Casimir inequalities for a spin-(½, 1, 1, ½) Heisenberg strip with four sites and one octagon per cell

Each cell n ∈ ℤ has spins aₙ, bₙ, cₙ and dₙ of lengths ½, 1, 1 and ½ (ħ = 1), and

H = Σₙ [2 (aₙ·bₙ + cₙ·dₙ + bₙ·cₙ) + aₙ·aₙ₊₁ + dₙ·dₙ₊₁].

Bound the ground-state energy per cell, e, in exact rationals by adding angular momenta.

Bounds and percentage ranges are rounded outwards (lower ends down, upper ends up), but a fraction's decimal after ≈ is rounded to the nearest. The gap and percentages come from the printed bounds.

Averaged over n, let x = ⟨aₙ·bₙ + cₙ·dₙ⟩/2, y = ⟨aₙ·aₙ₊₁ + dₙ·dₙ₊₁⟩/2 and z = ⟨bₙ·cₙ⟩, so that e = 4x + 2y + 2z. A block here is two groups of spins, with one coupling inside each and one between them. The pairs in a group of total length A add up to [A(A + 1) − Σs(s + 1)]/2, and groups of lengths A ≥ B have a scalar product in [−B(A + 1), AB]. A block's lowest level, averaged over its images under the lattice's symmetries, is a linear inequality on the means, and a linear program combines these.

Single bonds give x ≥ −1, y ≥ −3/4 and z ≥ −2, so e ≥ −4 − 3/2 − 4 = −19/2 = −9.5.

Blocks of three spins:
- a₁·(b₁ + a₂) ≥ −½×(3/2 + 1), so x + y ≥ −5/4 (the last optimum had −7/4).
- b₁·(a₁ + c₁) ≥ −1×(3/2 + 1), so x + z ≥ −5/2 (was −3).
Then e = 2(x + y) + 2(x + z) ≥ −5/2 − 5 = −15/2 = −7.5. An optimal point is x = −3/4, y = −1/2, z = −7/4. Such blocks of four, five or six gain nothing in x, y and z alone.

All two-group blocks of up to six among nine consecutive spins (ordered a₁, b₁, c₁, d₁, a₂, …), with 16 unknowns, stay at −15/2.

From above, take products of blocks in which two groups at full length are coupled to their least total spin. The projection theorem gives the moments, and a bond between blocks has their product. Periods of 1 and 2 cells were searched.
- Single spins, repeated every two cells: point a₁, c₁, b₂, d₂ up and b₁, d₁, a₂, c₂ down. Then x = −1/2, y = −1/4 and z = −1, so e ≤ −9/2 = −4.5.
- Pairs, repeated every two cells: couple b₁ with a₁ to total spin ½, pointing up, so that ⟨a₁·b₁⟩ = −1, ⟨bᶻ₁⟩ = 2/3 and ⟨aᶻ₁⟩ = −1/6; likewise c₁ with d₁, pointing down; likewise b₂ with a₂, pointing down; likewise c₂ with d₂, pointing up. Then x = −1, y = −1/36 and z = −4/9, so e ≤ −89/18 ≈ −4.9444.
- Up to five spins, repeated every cell: couple a₁ + c₁ (spin 3/2) with b₁ + d₁ (spin 3/2) to a singlet, so that, for example, ⟨a₁·d₁⟩ = −5/12, ⟨b₁·c₁⟩ = −5/3 and ⟨a₁·b₁⟩ = −5/6. Then x = −5/6, y = 0 and z = −5/3, so e ≤ −20/3 ≈ −6.6667.

Numerically, locally translation-invariant density matrices on 9 spins certify e ≥ −7.016 (1 s for the best cluster tried), and a matrix-product state of bond dimension 32 certifies e ≤ −6.946 (2 s). The gap between the rational bounds −15/2 and −20/3 is 0.833, about 12% of |e| ≈ 6.946. By the numerical bounds, the rational lower bound's own error is 58 to 67% of that gap.

The matrix-product state has x = −0.910, y = −0.125 and z = −1.528 (uncertified). Its excess over −15/2 is the sum of each inequality's slack times its multiplier:

inequality | slack | multiplier | product
x + y ≥ −5/4 | 0.215 | 2 | 0.430
x + z ≥ −5/2 | 0.062 | 2 | 0.124

These products, from the rounded means, add up to 0.554.

With coupling J on the x and z bonds, e = 2Jx + 2y + Jz. Other blocks then matter too:
- a₂·(a₁ + a₃) ≥ −½×(1 + 1), so y ≥ −1/2.
- a₂·(a₁ + b₂ + a₃) ≥ −½×(2 + 1), so x + 2y ≥ −3/2.

J | optimal x, y, z | e ≥
0 to 1 | −1/2, −1/2, −2 | −1 − 3J
1 to 4 | −1, −1/4, −3/2 | −1/2 − (7/2)J